Do 5pσ and 5dσ cross in OH⁸⁺?

An electron in ℝ³ has H = −½Δ − 8/r_A − 1/r_B in atomic units, with A and B fixed R apart. In ξ = (r_A+r_B)/R and η = (r_B−r_A)/R, the level 5pσ has axial angular momentum m = 0, 3 nodes in ξ and one node in η, and 5dσ has m = 0, 2 nodes in ξ and 2 nodes in η (the names are those of the united atom). Are their energies E(R) ever equal?

Bounds are rounded outwards (lower ones down, upper ones up). The column "apart by at least" and the percentage come from the printed bounds.

5pσ starts from charge 9's 5p as −81/50 − 0.6912R². 4sσ and 5pσ never cross, so at large R they end at −2 (n = 4 on A) and −32/25 (n = 5 on A), 5pσ with parabolic numbers n₁ = 3, n₂ = 1. There it is about −32/25 − 1/R + 15/(8R²).
5dσ starts from charge 9's 5d as −81/50 − 0.09874R². 3sσ, 4pσ and 5dσ never cross, so at large R they end at −32/9 (n = 3 on A), −2 (n = 4 on A) and −32/25 (n = 5 on A), 5dσ with parabolic numbers n₁ = 2, n₂ = 2. There it is about −32/25 − 1/R.
These series put 5pσ lower at small R and 5dσ lower at large R.

With E = −2p²/R², 2r_Ar_B(H−E) is the sum of X = −∂(ξ²−1)∂ + p²(ξ²−1) − 9Rξ on ξ > 1 and Y = −∂(1−η²)∂ + p²(1−η²) − 7Rη on |η| < 1. 5pσ pairs X's fourth eigenvalue α with Y's second β, and 5dσ the third with the third. As α + β grows with p and vanishes at the level, a level is above a trial energy exactly when its α + β > 0 there. On Laguerre and Legendre series, X and Y are diagonal plus a sum of squares. Dropping the squares beyond a cut gives exact floors under α and β, and zeroing the coefficients beyond it gives ceilings.
At R = 0.35 and p = 0.317, 5pσ has α ≤ −2.46 and β ≤ 2.44, so α + β ≤ −0.02; 5dσ has α ≥ −6.15 and β ≥ 6.19, so α + β ≥ 0.04. So 5pσ < −2(0.317/0.35)² < 5dσ.
At R = 0.5 and p = 0.453, 5pσ has α ≥ −2.64 and β ≥ 2.67, so α + β ≥ 0.03; 5dσ has α ≤ −6.46 and β ≤ 6.41, so α + β ≤ −0.05. So 5dσ < −2(0.453/0.5)² < 5pσ.
Hence they cross between 0.35 and 0.5. At 0.5, cuts at N Laguerre and L Legendre terms give:
N | L | 5dσ | 5pσ | apart by at least | time
6 | 4 | [−2.10, −1.64] | [−2.44, −1.63] | overlap | 5 ms
7 | 4 | [−1.93, −1.64] | [−2.22, −1.63] | overlap | 5 ms
8 | 4 | [−1.80, −1.64] | [−2.05, −1.63] | overlap | 6 ms
10 | 4 | [−1.69, −1.64] | [−1.79, −1.63] | overlap | 6 ms
12 | 4 | [−1.688, −1.647] | [−1.641, −1.635] | 0.006 | 6 ms
12 | 6 | [−1.6509, −1.6508] | [−1.6354, −1.6353] | 0.0154 | 6 ms

Bisecting [0.35, 0.5], with cuts that enclose each level to 1/30 of their difference before rounding:
R | 5pσ | 5dσ | lower | N, L (each the larger of the two levels')
0.4 | [−1.6445, −1.6443] | [−1.6389, −1.6388] | 5pσ | 14, 6
0.45 | [−1.6406, −1.6404] | [−1.6446, −1.6445] | 5dσ | 13, 6
0.42 | [−1.6431, −1.6429] | [−1.6411, −1.6410] | 5pσ | 14, 6
0.44 | [−1.6415, −1.6413] | [−1.6434, −1.6433] | 5dσ | 13, 6
0.43 | [−1.642199, −1.642197] | [−1.642172, −1.642171] | 5pσ | 13, 7
0.435 | [−1.64179, −1.64178] | [−1.64276, −1.64274] | 5dσ | 13, 6
0.432 | [−1.64204, −1.64203] | [−1.64241, −1.64240] | 5dσ | 13, 6
0.431 | [−1.64212, −1.64211] | [−1.64229, −1.64228] | 5dσ | 13, 7
A crossing lies in [0.43, 0.431], a range of 0.23%. The product RE falls as R grows, by the virial theorem, so the energy there is between 0.431×(−1.6422)/0.43 ≥ −1.6461 and 0.43×(−1.6421)/0.431 ≤ −1.6382, using long cuts for 5pσ's floor at 0.431 and its ceiling at 0.43.

There, uncertified, 5pσ has kinetic energy 1.607, ⟨ξ⟩ = 4.59 and ⟨η⟩ = −0.17 in its eigenfunctions of X and Y, and 5dσ has 1.691, 6.04 and −0.16, so the slopes differ by 0.084/0.430 ≈ 0.20. Both have m = 0, yet the non-crossing rule fails, because α is a further conserved quantity: about −2.57 for 5pσ and −6.30 for 5dσ.

Since RE falls, on a stretch [x, y] the difference 5pσ − 5dσ is at least (y × 5pσ's floor at y − x × 5dσ's ceiling at x)/y:
on [0.943, 1], (0.943×1.69 − 1×1.58)/1 ≥ 0.0136;
on [0.893, 0.943], (0.893×1.69 − 0.943×1.59)/0.943 ≥ 0.0103;
on [0.849, 0.893], (0.849×1.69 − 0.893×1.59)/0.893 ≥ 0.0167;
on [0.81, 0.849], (0.81×1.69 − 0.849×1.6)/0.849 ≥ 0.0123;
on [0.776, 0.81], (0.776×1.687 − 0.81×1.598)/0.81 ≥ 0.0181;
on [0.746, 0.776], (0.746×1.684 − 0.776×1.602)/0.776 ≥ 0.0168;
on [0.72, 0.746], (0.72×1.681 − 0.746×1.606)/0.746 ≥ 0.0164;
on [0.5, 0.5001], (0.5×1.65 − 0.5001×1.636)/0.5001 ≥ 0.0136.
With 22 more such stretches, not shown, that excludes a crossing from 0.5 to 1.